Branching on symmetry in a 2-RDM bound: 8 electrons in 7 orbitals of thioketene with its C1–C2–S angle at 160°

Thioketene (C₂H₂S, SMILES C=C=S, with its heavy atoms numbered from the left), with its C1–C2–S angle set to 160°. It lies in the xy plane. Bond lengths in Å: C1–C2 1.29; C2–S 1.56. We keep 8 electrons in 7 atom-centred combinations of RHF/6-31G orbitals, and freeze the other 22. They are 1 = sp(C2→S), 2 = sp(S→C2), 3 = pz(C1), 4 = pz(C2), 5 = p(C2), 6 = p(S), 7 = pz(S).

H = Σ h_pq E_pq + ½ Σ (pq|rs)(E_pq E_rs − δ_qr E_ps), where E_pq = a_p†a_q + b_p†b_q, and a and b annihilate up and down electrons. Our bounds are for this finite model, defined by these rounded integrals, with h_pq = h_qp, (pq|rs) = (qp|rs) = (rs|pq) and all others zero. Repulsion integrals under 2 were replaced by their mean field. All energies are in millihartree.
h11 = −3620, h22 = −3149, h33 = −2080, h44 = −3100, h55 = −3037, h66 = −2790, h77 = −2784, h12 = −583, h15 = 16, h16 = −9, h25 = −29, h26 = −21, h34 = −103, h47 = −124, h56 = −116
(11|11) = 841, (11|22) = 463, (11|33) = 295, (11|44) = 638, (11|55) = 624, (11|66) = 346, (11|77) = 341, (22|22) = 595, (22|33) = 198, (22|44) = 355, (22|55) = 349, (22|66) = 470, (22|77) = 469, (33|33) = 609, (33|44) = 338, (33|55) = 334, (33|66) = 181, (33|77) = 175, (44|44) = 649, (44|55) = 568, (44|66) = 285, (44|77) = 287, (55|55) = 627, (55|66) = 288, (55|77) = 277, (66|66) = 482, (66|77) = 428, (77|77) = 483
(12|12) = 16, (13|13) = 2, (14|14) = 84, (15|15) = 82, (16|16) = 2, (17|17) = 2, (24|24) = 4, (25|25) = 4, (26|26) = 48, (27|27) = 47, (34|34) = 5, (35|35) = 2, (45|45) = 34, (47|47) = 3, (56|56) = 5, (67|67) = 27
(11|12) = 31, (11|15) = 2, (11|25) = 2, (11|26) = 2, (11|34) = −22, (11|37) = 2, (11|47) = 4, (11|56) = −4, (22|12) = 29, (22|15) = 3, (22|25) = 10, (22|26) = 3, (22|34) = −8, (22|37) = 4, (22|47) = 8, (22|56) = 5, (33|12) = 4, (33|15) = 14, (33|25) = −4, (33|26) = 5, (33|34) = −9, (33|37) = 8, (33|47) = −5, (33|56) = −10, (44|12) = 13, (44|25) = −3, (44|26) = 2, (44|34) = −12, (44|37) = 2, (44|47) = −4, (44|56) = −10, (55|12) = 12, (55|15) = −17, (55|25) = −5, (55|34) = −12, (55|37) = 2, (55|47) = −4, (55|56) = −11, (66|12) = 6, (66|15) = 2, (66|25) = 7, (66|26) = 5, (66|34) = −5, (66|37) = 3, (77|12) = 5, (77|25) = 6, (77|34) = −5, (77|37) = 4
(12|47) = 5, (12|56) = 5, (13|14) = −10, (13|27) = −2, (14|17) = 5, (14|24) = 7, (14|27) = 19, (14|35) = 2, (14|45) = −7, (15|16) = 3, (15|25) = 7, (15|26) = 19, (15|34) = 2, (16|25) = 2, (16|26) = 2, (17|24) = 2, (17|27) = 2, (24|27) = 8, (25|26) = 8, (27|67) = 2, (35|45) = −2, (45|67) = 3, (47|56) = 2

We want a narrow window on the energy E of the lowest singlet. Does symmetry help more than further positivity conditions? The variational 2-RDM (two-electron reduced density matrix) lower bound, or bootstrap, is a semidefinite program. Its unknowns are the one- and two-body moments (expectation values), and it minimizes ⟨H⟩ under conditions that the true state meets. The moments that it finds, the minimizer, need not be those of any state. They can be taken real, and averaged over spin rotations and the changes of orbitals' signs that leave H unchanged. We start with the sum rules ⟨N⟩ = 8, ⟨E_pq N⟩ = 8⟨E_pq⟩ and ⟨S²⟩ = 0, and with ⟨O†O⟩ ≥ 0 for every O that removes two electrons (the P condition), adds two (Q) or moves one (G). Our plan from the start is to branch on a symmetry. In the first step we compare that with some cheap conditions, and then we set a target for the gap. At each later step we try further conditions, going on to larger ones, up to a limit, if none gains much. We shortlist them by their results, and from that list keep the cheapest that meets the target, or else the cheapest that gains at least half as much as the best.

For orbital 1, say, α1 = a1†a1, β1 = b1†b1, α1′ = 1 − α1, n1 = E11, m1 = 2 − n1, q1 = n1 − 1, S1 is its spin, and z1 and s1 project on zero and single occupation. A configuration lists the number of electrons in each orbital. The upper bound comes from a trial state, here the lowest singlet eigenvector, at −14784.657. Its main configurations, with their weights rounded down, are 1111112 19.2%, 2011112 9.0%, 1111022 8.4%, 2011022 6.5%, 0211112 6.1%, 1120112 5.2%. Numbers are computed in floating point unless they are called proved. Proved bounds are rounded outwards. Unproved energies and gains can be off by 1 in their last digit, as we round them so that they add up. Working uses the printed numbers, an expectation value given without working uses the unrounded moments, and a 0 may be a small number rounded.

Step 1. P, Q and G give −14791.618, which leaves a gap of 6.961. We show a few of the moments, rounded, in units of 10⁻⁴. We mostly pick ones that differ a lot from the trial state's, or that a test below depends on.
moment | meaning | trial state | minimizer
q4 | excess electrons in pz(C2) | 635 | 585
S3·S4 | spin correlation of pz(C1) and pz(C2) | −4177 | −4218
S4·S5 | spin correlation of pz(C2) and p(C2) | 185 | 354
S4·S6 | spin correlation of pz(C2) and p(S) | −199 | −358
S5·S7 | spin correlation of p(C2) and pz(S) | −29 | −120
E47 | an electron from pz(S) to pz(C2) | 4028 | 4070
E27² | a pair from pz(S) to sp(S→C2) | −171 | −459
Against the trial state, the minimizer changes the terms of H that move no electrons by −12.73. Among the others, it saves most on moving a pair from pz(S) to sp(S→C2) (−1.35), then an electron from pz(S) to pz(C2) (−1.10), then a pair from pz(C2) to p(C2) (−0.44).

To find the numbered tests, we scan thousands of simple inequalities at the minimizer, and pick a few that it breaks, favouring short ones with a large estimated gain.

(1) An odd number of electrons in pz(C1), pz(C2) and pz(S) leaves a net spin. With Y = q3 + q4 − m7 + 1 and T = S3 + S4 + S7, Y + 2Tz is odd, so its square is at least 1, and averaging over rotations gives 3Y² + 4T² ≥ 3.
⟨Y²⟩ = ⟨3 + 2 q3 + 2 q4 − m7 − s3 − s4 + 2 z7 + 2 q3q4 − 2 q3m7 − 2 q4m7⟩ = 30000 + 2(1257) + 2(585) − 2017 − 6757 − 6353 + 2(55) + 2(−2471) − 2(778) − 2(1198) = 9773
⟨T²⟩ = ⟨¾ s3 + ¾ s4 + ¾ s7 + 2 S3·S4 + 2 S3·S7 + 2 S4·S7⟩ = ¾(6757) + ¾(6353) + ¾(1907) + 2(−4218) + 2(−845) + 2(−544) ≈ 49
⟨3Y² + 4T² − 3⟩ = 3(9773) + 4(49) − 30000 = −485, which is impossible. The trial state gives 213. Mixing in 485/698 ≈ 69% of the trial state would repair it, so alone it can close at most that much of the gap.

Erdahl's T1 condition is ⟨O†O + OO†⟩ ≥ 0 for any sum O of products of three annihilators. The three-body terms cancel. T2 is like T1, but for products of a creator followed by two annihilators. T2′ extends T2 by letting each of its two squares add its own single annihilators, on any of the same orbitals, to O. Three sets in braces give the orbitals for each of O's three factors. Doublet or quartet limits O to that spin. We can ask that a few orbitals have a positive reduced density matrix, with only the electron numbers and spins that the other orbitals can complete. Its higher moments are new unknowns, shared with any other condition on those orbitals.
A condition's cost is its number of Lagrange multipliers: one for an equation or inequality, and r(r + 1)/2 for each spin block with r rows, which makes 3724 for P, Q and G. Its least eigenvalue is that of its matrix at the current minimizer, in the moments' units, with a row for each distinct product of operators. Its gain is the rise in the bound when we add it and solve again. A density matrix has a row for each allowed state. Higher moments are chosen to make the least eigenvalue as large as possible, even where kept conditions share them.
To search for good orbitals for a type of condition, we estimate the gains of many choices, solve with up to three of the most promising, and list the best. Other candidates may just take the orbitals of a numbered test. In all we solve with 11 conditions, and list 5.
condition | cost | least eigenvalue | gain
(1) alone | 1 | – | 0.311
density matrix of {3,4} | 15 | −0.94 | 0.003
T2′ on {3}†{7}{3,4} | 58 | −29 | 0.184
T1 on {3,4}{3,7}{3,4,5,6} | 238 | −78 | 1.493
doublet T1 on {3,4}{3,4,7}{4,5,6,7} | 300 | −91 | 1.161

Now consider symmetry. Every term of H changes the number of electrons in {3,4,7} by an even amount, so an eigenstate can be taken to have a definite parity there, which is that of the number of singly occupied orbitals.
{3,4,7} is even in the trial state, which requires four inequalities. The minimizer does worst on −s3 + s4 + s7 ≥ 0, with ⟨−s3 + s4 + s7⟩ = −6757 + 6353 + 1907 = 1503, which passes this test.

We can add the density matrix of such a set with both parities, or branch: solve once with only its even states and once with only its odd ones, and take the lower of the two bounds.
orbitals | both parities | even | odd | gain
{3,4,7} | −14790.548 | −14790.246 | −14649.461 | 1.372
As planned, we branch on {3,4,7}, which gains less than the best of the conditions above, even though we put a low cap on their cost. The density matrix with both parities already gives 1.070 of that gain. Adding all of T1 instead would gain 4.255 at a cost of 6958. The odd branch is already above the trial state, so only the even one needs more work, and its gap is 5.589. We set a target of 0.5. From now on, a density matrix keeps only the states that can occur in that branch.

Step 2.
moment | meaning | trial state | minimizer
q1q3 | excess electrons in sp(C2→S) times excess electrons in pz(C1) | 257 | 340
S1·S4 | spin correlation of sp(C2→S) and pz(C2) | 147 | 232
S2·S3 | spin correlation of sp(S→C2) and pz(C1) | 131 | 220
E27² | a pair from pz(S) to sp(S→C2) | −171 | −402
E41² | a pair from sp(C2→S) to pz(C2) | −83 | −182

The negative eigenvalues of the whole T1 matrix, over spin orbitals, add up to −1275 in those units, with most weight on products of the orbitals 345 (11%), 346 (7%), 125 (5%) and 456 (4%). Those of T2 add up to −6205, led by 4†34 (2%), 3†12 (2%), 5†34 (2%) and 5†56 (2%).

(2) This tests the amplitude for moving an electron from sp(C2→S) to p(S) with the T2 operators u = a3†a1a2, v = a3†a2a6 and w = b3†a1b2, writing (u,v) for ⟨u†v + vu†⟩.
(u,u) = ⟨α1α2α3′ + α1′α2′α3⟩ = ⟨¼ + ¼ q1q2 − ¼ q1q3 − ¼ q2q3 + ⅓ S1·S2 − ⅓ S1·S3 − ⅓ S2·S3⟩ = 2500 + ¼(−4490) − ¼(340) − ¼(−298) + ⅓(−4064) − ⅓(−211) − ⅓(220) ≈ 9.3
(v,v) = ⟨α2α3′α6 + α2′α3α6′⟩ = ⟨¼ − ¼ q2q3 + ¼ q2q6 − ¼ q3q6 − ⅓ S2·S3 + ⅓ S2·S6 − ⅓ S3·S6⟩ = 2500 − ¼(−298) + ¼(−918) − ¼(344) − ⅓(220) + ⅓(218) − ⅓(200) ≈ 2192
(w,w) = ⟨α1β2β3′ + α1′β2′β3⟩ = ⟨¼ + ¼ q1q2 − ¼ q1q3 − ¼ q2q3 − ⅓ S1·S2 + ⅓ S1·S3 − ⅓ S2·S3⟩ = 2500 + ¼(−4490) − ¼(340) − ¼(−298) − ⅓(−4064) + ⅓(−211) − ⅓(220) = 2578
(u,v) = ⟨−a6†a1α2 + a6†a1α3⟩ = ⟨−⅙ E61q2 + ⅙ E61q3 + ⅙ E21E62 − ⅙ E31E63⟩ = −⅙(−267) + ⅙(−37) + ⅙(660) − ⅙(70) ≈ 137
(u,w) = ⟨a2†b3†b2a3⟩ = ⟨−⅔ S2·S3⟩ = −⅔(220) ≈ −147
(v,w) = 0
For O = 16u − v + w, (O,O) = 256(9.3) + 2192 + 2578 − 32(137) + 32(−147) − 2(0) ≈ −1937, which is impossible. The trial state gives 4032.

Braces limit O to some orbitals.
We solve with 31 conditions, and list 12. From a long list like this one we also drop some at random, but never the best of all.
condition | cost | least eigenvalue | gain
(2) with any coefficients | 6 | −7.2 | 0.067
T2 on {3}†{2}{1,6} | 13 | −13 | 0.087
density matrix of {1,2} | 15 | 4.1 | 0.000
T2′ on {1,2} | 81 | 8.9 | 0.000
T1 on {1,2,5,6} | 220 | −29 | 0.189
T1 on {3,4}{3,7}{3,4,5,6} | 238 | −56 | 0.473
T2′ on {3,4,7}†{1,2}{1,6} | 606 | −36 | 0.404
T2′ on {1,2,3} | 606 | −12 | 0.057
quartet T1 | 630 | −25 | 0.588
T1 on {3,4,5,6,7} | 875 | −63 | 0.709
density matrices of {1,2,3,5} and {1,2,4,5} | 1732 | −0.73 | 1.862
quartet T2 on {1,2,3,4,5,6}†{1,4,5,6}{2,4,5,6} | 1830 | −30 | 1.080
We keep the density matrices of {1,2,3,5} and {1,2,4,5}, and the gap falls to 3.727.

Step 3.
moment | meaning | trial state | minimizer
S3·S6 | spin correlation of pz(C1) and p(S) | 159 | 255
S4·S5 | spin correlation of pz(C2) and p(C2) | 185 | 299
S4·S6 | spin correlation of pz(C2) and p(S) | −199 | −296
E27² | a pair from pz(S) to sp(S→C2) | −171 | −355
E41² | a pair from sp(C2→S) to pz(C2) | −83 | −150

The negative eigenvalues of T1 add up to −1237, led by 345 (13%), 346 (7%), 456 (5%) and 356 (5%). Those of T2 add up to −5411, led by 6†34 (3%), 5†56 (3%), 6†56 (2%) and 5†34 (2%).

(3) This tests the amplitude for moving an electron from p(C2) to p(S) with the T2 operators u = a5†a3a4, v = a6†a3a4, w = a5†a3a7 and x = b5†a3b4.
(u,u) = ⟨α3α4α5′ + α3′α4′α5⟩ = ⟨¼ + ¼ q3q4 − ¼ q3q5 − ¼ q4q5 + ⅓ S3·S4 − ⅓ S3·S5 − ⅓ S4·S5⟩ = 699
(v,v) = ⟨α3α4α6′ + α3′α4′α6⟩ = ⟨¼ + ¼ q3q4 − ¼ q3q6 − ¼ q4q6 + ⅓ S3·S4 − ⅓ S3·S6 − ⅓ S4·S6⟩ = 262
(w,w) = ⟨α3α5′α7 + α3′α5α7′⟩ = ⟨¼ + ¼ q3 − ¼ q5 − ¼ q3q5 − ¼ q3m7 + ¼ q5m7 − ⅓ S3·S5 + ⅓ S3·S7 − ⅓ S5·S7⟩ = 2931
(x,x) = ⟨α3β4β5′ + α3′β4′β5⟩ = ⟨¼ + ¼ q3q4 − ¼ q3q5 − ¼ q4q5 − ⅓ S3·S4 + ⅓ S3·S5 − ⅓ S4·S5⟩ = 3336
(u,v) = ⟨a6†a5 − a6†a5α3 − a6†a5α4⟩ = ⟨⅙ E65 − ⅙ E65q3 − ⅙ E65q4 + ⅙ E35E63 + ⅙ E45E64⟩ = −427
(u,w) = ⟨a4†a7α3 − a4†a7α5⟩ = ⟨⅙ E47q3 − ⅙ E47q5 − ⅙ E37E43 + ⅙ E57E45⟩ = 1362
(u,x) = ⟨a4†b5†b4a5⟩ = ⟨−⅔ S4·S5⟩ = −199
(v,w) = ⟨a4†a5†a7a6⟩ = ⟨⅙ E46E57 − ⅙ E56E47⟩ = −724
(v,x) = ⟨a6†b4†b5a4⟩ = ⟨⅙ E65 + ⅙ E65q4 + ⅓ E45E64⟩ = −44
(w,x) = ⟨a5†b4†b5a7⟩ = ⟨⅙ E47 + ⅙ E47q5 + ⅓ E57E45⟩ = 4
For O = 16u + 14v − 4w + x, (O,O) = 256(699) + 196(262) + 16(2931) + 3336 + 448(−427) − 128(1362) + 32(−199) − 112(−724) + 28(−44) − 8(4) = −11648, which is impossible. The trial state gives 5086.

We solve with 22 conditions, and list 10.
condition | cost | least eigenvalue | gain
T2 on {5,6}†{3}{4,7} | 46 | −35 | 0.269
quartet T1 on {1,3,4,5,6,7} | 210 | −24 | 0.177
T1 on {3,4,5,6} | 220 | −51 | 0.225
density matrix of {3,4,5,7} | 259 | −1.9 | 0.697
T2′ on {3,4,5} | 606 | −12 | 0.040
quartet T1 | 630 | −24 | 0.270
quartet T2 on {1,2,3,4,5,6}†{1,4,5,6}{2,4,5,6} | 1830 | −34 | 0.566
T1 on {1,3,4,5,6,7} | 2695 | −74 | 0.861
T2′ on {3,4,5,6} | 2928 | −56 | 0.336
T2 on {1,3,4,5,6,7}†{3,4}{3,4,5,6} | 3093 | −44 | 0.380
We keep the density matrix of {3,4,5,7}, and the gap falls to 3.030.

Step 4.
moment | meaning | trial state | minimizer
S1·S4 | spin correlation of sp(C2→S) and pz(C2) | 147 | 193
S2·S4 | spin correlation of sp(S→C2) and pz(C2) | −155 | −205
E27² | a pair from pz(S) to sp(S→C2) | −171 | −333
E65q1 | an electron from p(C2) to p(S), times excess electrons in sp(C2→S) | 910 | 874
E65q2 | an electron from p(C2) to p(S), times excess electrons in sp(S→C2) | −903 | −946
Against the trial state, the minimizer changes the terms of H that move no electrons by −5.48. Among the others, it saves most on moving a pair from pz(S) to sp(S→C2) (−0.76), then a pair from sp(C2→S) to pz(C2) (−0.59).

The negative eigenvalues of T1 add up to −923, led by 345 (8%), 346 (7%), 156 (4%) and 125 (4%). Those of T2 add up to −3890, led by 6†56 (2%), 6†34 (2%), 5†16 (2%) and 5†34 (2%).

(4) This tests the amplitude for moving an electron from p(C2) to p(S) with the T2 operators u = b5†a1a2, v = b6†a1a2, w = b1†a5a6 and x = b5†a1a6.
(u,u) = ⟨α1α2β5′ + α1′α2′β5⟩ = ⟨¼ + ¼ q1q2 − ¼ q1q5 − ¼ q2q5 + ⅓ S1·S2 + ⅓ S1·S5 + ⅓ S2·S5⟩ = 25
(v,v) = ⟨α1α2β6′ + α1′α2′β6⟩ = ⟨¼ + ¼ q1q2 − ¼ q1q6 − ¼ q2q6 + ⅓ S1·S2 + ⅓ S1·S6 + ⅓ S2·S6⟩ = 24
(w,w) = ⟨β1′α5α6 + β1α5′α6′⟩ = ⟨¼ − ¼ q1q5 − ¼ q1q6 + ¼ q5q6 + ⅓ S1·S5 + ⅓ S1·S6 + ⅓ S5·S6⟩ = 15
(x,x) = ⟨α1β5′α6 + α1′β5α6′⟩ = ⟨¼ − ¼ q1q5 + ¼ q1q6 − ¼ q5q6 + ⅓ S1·S5 + ⅓ S1·S6 + ⅓ S5·S6⟩ = 2457
(u,v) = ⟨b6†b5 − b6†b5α1 − b6†b5α2⟩ = ⟨−⅙ E65 − ⅓ E65q1 − ⅓ E65q2 − ⅙ E15E61 − ⅙ E25E62⟩ = 23
(u,w) = 0
(u,x) = ⟨a6†a2α1 − a6†a2β5⟩ = ⟨−⅙ E62 + ⅙ E62q1 − ⅓ E62q5 − ⅙ E12E61 − ⅙ E52E65⟩ = 121
(v,w) = 0
(v,x) = ⟨−a6†b6†b5a2⟩ = ⟨−½ E62E65⟩ = −136
(w,x) = ⟨−a5†b5†b1a1⟩ = ⟨−½ E51²⟩ = 71
For O = 9u − 9v + 3w − x, (O,O) = 81(25) + 81(24) + 9(15) + 2457 − 162(23) + 54(0) − 18(121) − 54(0) + 18(−136) − 6(71) = −2217, which is impossible. The trial state gives 1660.

We solve with 9 conditions, and list 6.
condition | cost | least eigenvalue | gain
(4) with any coefficients | 10 | −13 | 0.036
quartet T1 | 630 | −17 | 0.133
T2 on {1,2,5,6} | 2380 | −34 | 0.364
T1 on {1,3,4,5,6,7} | 2695 | −35 | 0.417
T2′ on {1,2,5,6} | 2928 | −35 | 0.379
doublet T1 | 6328 | −39 | 1.170
We keep doublet T1, and the gap falls to 1.860.

Step 5.
moment | meaning | trial state | minimizer
S1·S4 | spin correlation of sp(C2→S) and pz(C2) | 147 | 163
S2·S4 | spin correlation of sp(S→C2) and pz(C2) | −155 | −172
S6·S7 | spin correlation of p(S) and pz(S) | 27 | 38
E47 | an electron from pz(S) to pz(C2) | 4028 | 4040
E27² | a pair from pz(S) to sp(S→C2) | −171 | −232

The negative eigenvalues of T1 add up to −9, led by 345 (34%), 346 (13%), 156 (10%) and 256 (9%). Those of T2 add up to −540, led by 6†56 (5%), 5†56 (3%), 3†34 (2%) and 6†57 (2%).

A triangle inequality says that the probabilities of an occupation pattern on three spin orbitals and of its opposite have a nonnegative sum.
We solve with 10 conditions, and list 8.
condition | cost | least eigenvalue | gain
density matrices of {1,2,6}, {1,2,7}, {1,3,4} and {1,3,6} | 420 | 0.14 | 0.002
quartet T1 | 630 | −1.4 | 0.005
all triangle inequalities | 728 | 7.1 | 0.000
T1 on {2,3,4,5,6,7} | 2695 | −0.16 | 0.000
all of T1 | 6958 | −1.4 | 0.005
T2 on {1,3,4,5,6,7}†{3,4,5,6}{3,4,5,6,7} | 12270 | −5.7 | 0.029
T2 on {1,2,3,4,5,6,7}†{2,5,6}{2,3,4,5,6,7} | 21525 | −12 | 0.321
all of T2 | 69874 | −15 | 1.623
The last addition has cut the gain of quartet T1 from 0.133 to 0.005. We keep all of T2, and the gap falls to 0.237.

That meets the target. Without branching, the same additions and the density matrix of {3,4,7} with both parities would leave 0.239. For comparison, the even branch would leave 2.523 with all of T1 at a cost of 6958, or 0.240 with all of T2′ at a cost of 74781.

For the conditions that we kept, the Lagrange multipliers write H as a constant plus terms with nonnegative expectation values (a sum-of-squares certificate, too long to print). Rounding them and the trial state, checking in exact arithmetic and rounding the result outwards proves that the odd branch is at least −14649.462, and that −14784.895 ≤ E ≤ −14784.657.
Evaluating the certificate in the trial state shows where the remaining gap is, rounded so as to add up: 0.008 in Q, 0.074 in G, 0.003 in the density matrix of {3,4,5,7}, 0.001 in doublet T1 and 0.151 in all of T2. The other conditions have under 0.001 each.